Gap between bands −2 and −1 in the continuum model of graphene twisted by 1.1°

Write wave vectors in the basis of two unit moiré reciprocal vectors, the second 60° anticlockwise of the first, so that G has integer entries and K = (1/3, 1/3). In one valley and in meV, layer 1 has 330 σ·p with p = k + G + K, and layer 2 has 330 σ·p with p = k + G − K. Tunnelling from 2 to 1 is T = Σ (80 + 100 σ·n) exp(iq·r), over q = (−1/3, −1/3), (2/3, −1/3), (−1/3, 2/3), where n is q's direction turned anticlockwise by 90°. Number the bands in order as …, −1, 1, …, continuing from the bare cones. Bound Δ = min E₋₁(k) − max E₋₂(k).

Bounds, including those on ‖W‖ and |k| below, are rounded outwards (lower ones down, upper ones up). Percentages and bounds on Δ come from the printed numbers.

T is 80 times one sum of three phases on its diagonal, and 100 times two others off it, and the three sums' squared sizes add up to 9. So W, which is all of H but the kinetic term, has ‖W‖ ≤ 3√(80² + 100²) ≤ 385.

H has no lowest level, so a truncated matrix A gives no bound by itself. In the window |E| < 130, and for |k| ≤ 0.578, an omitted wave keeps a margin d = 330(|G ± K| − 0.578) − 385 − 130. If every d is positive, the omitted block of H − E has an inverse between ±1/d, even while W is being switched on. So by the Schur complement, with N states kept, bands −2 and −1 lie between levels N/2 − 1 and N/2 of A − R and the same levels of A + R, where R = Σ W|p⟩⟨p|W/d over the omitted states. A bound counts only if it falls inside the window. Where a coarse search puts the edges:

states | least d | E₋₂ at Γ, in A | certified | E₋₁ at Γ, in A | certified
24 | 330(√(7/3) − 0.578) − 515 ≈ −202 | −42.54 | no bound | −13.34 | no bound
48 | 330(√(13/3) − 0.578) − 515 ≈ −19 | −41.10 | no bound | −12.32 | no bound
108 | 330(√(25/3) − 0.578) − 515 ≈ 247 | −41.034 | [−41.051, −41.015] | −12.350 | [−12.370, −12.329]
168 | 330(√(37/3) − 0.578) − 515 ≈ 453 | −41.033 | [−41.034, −41.033] | −12.350 | [−12.350, −12.349]

In A, E₋₂ is too low with 24 or 48 states, and E₋₁ is too low with 24 states and too high with 48 states. Threefold rotations leave 1/3 of the zone, a polygon with corners Γ = (0, 0), M′ = (1/2, −1/2), M = (0, 1/2), K′ = (2/3, −1/3) and K = (1/3, 1/3).

k | bare cones | E₋₂ | E₋₁
Γ | −191, −191 | [−41.1, −41.0] | [−12.4, −12.3]
M′ | −95, −95 | [−106.6, −106.5] | [−3.8, −3.7]
K | −191, 0 | [−104.6, −104.5] | [−0.1, 0.1]
K′ | −191, 0 | [−104.6, −104.5] | [−0.1, 0.1]

A is affine in k. On a triangle, the top Ritz value of A + R in the centre's states up to band −2 is convex, and so greatest at a corner. Six triangles give E₋₂ ≤ −7.0:

corners | top Ritz value there
Γ, M, (1/6, 1/6) | −12.3, −102.0, −69.5
Γ, (1/3, −1/6), K | −7.0, −45.3, −88.9
Γ, M′, (1/3, −1/6) | −12.3, −102.0, −69.5
(1/6, 1/6), M, K | −72.5, −101.5, −97.5
(1/3, −1/6), M′, K′ | −72.5, −101.5, −97.5
(1/3, −1/6), K′, K | −61.7, −88.9, −73.1

For E₋₁, add to A − R a large multiple of the projector on the centre's states up to band −2. By its rank, the least eigenvalue is still at most the level that bounds E₋₁. That is concave, and so least at a corner. Six triangles give E₋₁ ≥ −30.9:

corners | least eigenvalue there
Γ, M, (1/6, 1/6) | −30.9, −14.9, −5.3
Γ, (1/4, −1/4), (1/3, −1/6) | −26.7, −4.9, −5.7
Γ, K′, K | −29.9, −28.1, −28.1
(1/6, 1/6), M, K | −7.3, −9.6, −7.0
(1/4, −1/4), M′, (1/3, −1/6) | −3.9, −8.6, −6.9
(1/3, −1/6), M′, K′ | −7.3, −9.6, −7.0

Conversely, E₋₂ ≥ −37.9138 at (1/16, 0), found by the bisection below, and E₋₁ ≤ −12.3494 at Γ, so Δ ≤ 25.5644. The slack is the distance to that, as a share of its size. Now bisect the worst cell repeatedly, each half keeping its parent's bound if that is better.

triangles | max E₋₂ ≤ | min E₋₁ ≥ | Δ ≥ | slack | time
6 + 6 | −7.0 | −30.9 | −23.9 | 193% | 0.5 s
24 + 24 | −36.5 | −17.1 | 19.4 | 24% | 2.7 s
100 + 100 | −37.9107 | −12.3499 | 25.5608 | 0.014% | 11 s

So 25.5608 ≤ Δ ≤ 25.5644 meV. Discarding the cells whose bounds rule them out puts the maximum within 0.0091 of (1/16, 0) and the minimum within 0.0091 of Γ, up to symmetry, so the gap is indirect.